Consistent marginals for a spin-½ Heisenberg strip with three sites, one triangle and one pentagon per cell

Each cell n ∈ ℤ has spins aₙ, bₙ and cₙ of length ½ (ħ = 1), and

H = Σₙ [aₙ·bₙ + aₙ·cₙ + bₙ·cₙ + 2 bₙ·aₙ₊₁ + cₙ·aₙ₊₂].

Bound the ground-state energy per cell, e, by requiring a cluster's density matrix to look translation invariant.

Gaps and percentages come from the printed, rounded numbers, unless stated otherwise.

On the consecutive sites c₁, a₂, b₂, c₂, a₃, b₃, c₃ (written c₁…c₃), sharing each term equally among its copies gives

K = (1/2) (a₂·b₂ + a₃·b₃ + a₂·c₂ + a₃·c₃ + b₂·c₂ + b₃·c₃) + 2 b₂·a₃ + c₁·a₃,

whose translates add up to H. The sectors of K begin at −(3 + √3)/2 ≈ −2.36603 for total spin ½ (14 multiplets), −1.988 for 3/2 (14), −1.394 for 5/2 (6) and 1.5 for 7/2 (1). So e ≥ −2.367 (bounds are verified and rounded outwards). Averaged over translations, the true state has the same reduced density matrix (marginal) on c₁…c₂ and c₂…c₃, and minimizing ⟨K⟩ under that condition raises the bound to −2.022. To see what matters, each row below requires one more operator to have the same mean on all its copies in the cluster. Each was picked for its gain and simplicity, from up to 13 tried at that step.

operator | copies' means in the previous optimal density matrix | e ≥ | part of the full gain so far | lost if only this row is dropped (from unrounded values)
bₙ·cₙ | 0.00, −0.75 | −2.124 | 70% | 27%
aₙ·cₙ | −0.62, −0.10 | −2.072 | 86% | 26%
cₙ·aₙ₊₁ | −0.01, 0.22 | −2.029 | 98% | 12%

The multipliers of these conditions add terms that cancel between translates. Rounded, they give the certificate

K′ = 0.5 a₂·b₂ + 0.5 a₃·b₃ + a₃·c₃ + 0.75 b₂·c₂ + 0.25 b₃·c₃ + 2 b₂·a₃ + c₁·a₃ − 0.75 c₁·a₂ + 0.75 c₂·a₃.

The sectors of K′ begin at −2.035 for total spin ½, −2.04004 for 3/2, −1.889 for 5/2 and 1.5 for 7/2. So e ≥ −2.041. The last row's −2.029 uses the multipliers before rounding, and the full −2.022 uses all the conditions, in separate certificates.

On c₁…a₄, equal shares give −2.107, and equal marginals on c₁…a₃ and c₂…a₄ give −1.999.

operator | copies' means in the previous optimal density matrix | e ≥ | part of the full gain so far | lost if only this row is dropped (from unrounded values)
aₙ·cₙ | −0.70, −0.20 | −2.074 | 31% | 62%
cₙ·aₙ₊₁ | −0.36, 0.09, 0.19 | −2.039 | 63% | 16%
bₙ·aₙ₊₁ | −0.55, −0.65 | −2.022 | 79% | 29%
cₙ·aₙ₊₂ | −0.21, −0.34 | −2.004 | 95% | 17%
bₙ·cₙ | −0.332, −0.352 | −2.001 | 98% | 3%

Rounded, the multipliers of these conditions give

K″ = 0.5 a₂·b₂ + 0.5 a₃·b₃ + 0.27 a₂·c₂ + 0.73 a₃·c₃ + 0.75 b₂·c₂ + 0.25 b₃·c₃ + 1.83 b₂·a₃ + 0.17 b₃·a₄ + 0.73 c₁·a₃ + 0.27 c₂·a₄ − 0.11 c₁·a₂ − 0.1 c₂·a₃ + 0.21 c₃·a₄.

The lowest sectors of K″ begin at −1.995 for total spin 0, −2.00102 for 1 and −1.843 for 2. So e ≥ −2.002. The last row's −2.001 uses the multipliers before rounding, and the full −1.999 uses all the conditions, in separate certificates.

Matrix-product states of bond dimension χ give e ≤ −1.780 (χ = 2), −1.935 (χ = 4), −1.953 (χ = 8), −1.957 (χ = 16) and −1.959 (χ = 32). The best product state found has −1.062, so the correlation energy is about 0.897. The table's three lower bounds impose no condition, equal means for the terms of H, and equal marginals. The gap from the third to −1.959 is given relative to the correlation energy.

best cluster tried of each length | states | no condition | terms of H | marginals | gap | time
c₁…a₃ | 32 | −2.367 | −2.367 | −2.367 | 45% | 0.05 s
b₁…a₃ | 64 | −2.220 | −2.216 | −2.216 | 29% | 0.06 s
c₁…c₃ | 128 | −2.367 | −2.072 | −2.022 | 7.0% | 0.05 s
c₁…a₄ | 256 | −2.107 | −2.013 | −1.999 | 4.5% | 0.07 s
c₁…b₄ | 512 | −2.200 | −2.013 | −1.993 | 3.8% | 0.1 s
c₁…c₄ | 1024 | −2.173 | −2.001 | −1.989 | 3.3% | 0.4 s
a₁…b₄ | 2048 | −2.189 | −1.999 | −1.989 | 3.3% | 1 s
a₁…c₄ | 4096 | −2.211 | −1.997 | −1.989 | 3.3% | 9 s

Hence −1.989 ≤ e ≤ −1.959. The lower bound comes from the marginals on a₁…b₄, by a separate certificate that is not printed. On a₁…c₄, operators outside H close 21% of the gap left at −1.997.

uncertified mean | optimum on 7 spins | on 12 | trial state
aₙ·bₙ | 0.054 | 0.049 | 0.037
aₙ·cₙ | −0.261 | −0.238 | −0.221
bₙ·cₙ | −0.378 | −0.341 | −0.318
bₙ·aₙ₊₁ | −0.577 | −0.599 | −0.607
cₙ·aₙ₊₂ | −0.283 | −0.262 | −0.244
cₙ·aₙ₊₁ | 0.211 | 0.198 | 0.190

The optimum has entropy 1.69 bits on c₁…c₃ but 2.55 on c₁…c₂, a drop that no translation-invariant state can have. On a₁…c₄ the drop is 2.4 bits.

With coefficient g on O = aₙ·bₙ + aₙ·cₙ + bₙ·cₙ + cₙ·aₙ₊₂, equal marginals within c₁…c₄ and freshly optimized trial states with χ ≤ 16 give:

g | e ≥ | e ≤ | product state | gap | ⟨O⟩ at the optimum | in the trial state
0.25 | −1.5391 | −1.5365 | −0.6406 | 0.29% | −0.305 | −0.285
0.5 | −1.6464 | −1.6370 | −0.7812 | 1.1% | −0.540 | −0.505
1 | −1.989 | −1.957 | −1.062 | 3.6% | −0.791 | −0.743
1.5 | −2.413 | −2.357 | −1.344 | 5.5% | −0.890 | −0.845
2 | −2.872 | −2.794 | −1.625 | 6.7% | −0.939 | −0.895